27 electrons in a two-dimensional parabolic dot

N = 27 electrons have H = Σ½(pᵢ² + rᵢ²) + ΣV(rᵢⱼ) on ℝ², in oscillator units, with V = 10/r for each of 351 pair distances r. The ratio of the oscillator length to the effective Bohr radius is thus 10. E is the ground-state energy.

Bounds are rounded outwards (lower ones down, upper ones up), and the constants in the Onsager bound in the safe direction. Gaps come from the printed numbers.

Filling shells gives 2 × 1 + 4 × 2 + 6 × 3 + 8 × 4 + 7 × 5 = 95 for V = 0, of which 94 is internal. Keeping fractions x of the internal kinetic energy and y of the trap leaves 94√(xy).

Tangent: convexity in r² gives 1/r ≥ 3/(2 × 6.55) − r²/(2 × 6.55³). Over 351 pairs that uses 27 × 10/6.55³ = 0.96082 of the trap, so E ≥ 1 + 94√0.03918 + 5265/6.55, at least 823.42.

Pairs: give them 0.9 of the kinetic energy and 0.99 of the trap, as 1.8p²/27 + 0.99r²/54 + 10/r each. Its levels are certified to be at least 2.3734 if even and 2.3751 if odd, and the Young diagram [2¹³,1] allows the most even pairs, (351 − 156)/2 = 97.5. So E ≥ 1 + 94√(0.1 × 0.01) + 97.5 × 2.3734 + 253.5 × 2.3751 ≥ 837.46. Giving them everything, as Hall and Post do, yields 838.52, which is better.

Onsager: centre a countercharge 27 on the centre of mass, ρ = 0, with surface density ∝ √(8.65² − ρ²). In the plane its potential is at least 20.25π(1 − ρ²/149.645)/8.65, and its self-energy is 218.7π/8.65. Spreading each electron on a sphere of radius 8.65/√81 costs at most √81/8.65. As field energy is positive, ΣV + 0.982940 × ½Σρᵢ² ≥ 10 × (119.1444 − 28.0925) up to rounding, so E ≥ 1 + 94√0.017060 + 910.5190, at least 923.79.

From above, average the C(10, 7) determinants of least quanta at internal frequency Ω. By relative quanta q, with 1/r in units of √(πΩ/2):
q | pairs | ⟨1/r⟩ | product
0 | 3657/128 | 1 | 28.570
1 | 3389/32 | 1/2 | 52.953
2 | 2255/64 | 1/2 | 17.617
3 | 1431/16 | 3/8 | 33.539
4 | 735/32 | 3/8 | 8.613
5 | 1485/32 | 5/16 | 14.502
6 | 581/64 | 5/16 | 2.837
7 | 49/4 | 35/128 | 3.350
8 | 147/128 | 35/128 | 0.314
The sum is 162.295, so the energy is 1 + 47(Ω + 1/Ω) + 2034.066√Ω, and Ω = 0.13 gives E ≤ 1102.05.

Relative to the shift 1102.05 − 95, the gaps are 28% for the tangent, 26% for pairs and 18% for Onsager, so 923.79 ≤ E ≤ 1102.05.

For other N:
N | free | tangent point | tangent bound | radius | Onsager | Ω | upper
13 | 32 | 5.15 | 234.99 | 6.85 | 237.98 | 0.15 | 311.32
26 | 90 | 6.45 | 772.50 | 8.55 | 862.72 | 0.13 | 1033.06
28 | 100 | 6.6 | 876.07 | 8.75 | 986.61 | 0.13 | 1172.84
54 | 266 | 8.2 | 2656.73 | 10.9 | 3187.53 | 0.11 | 3594.12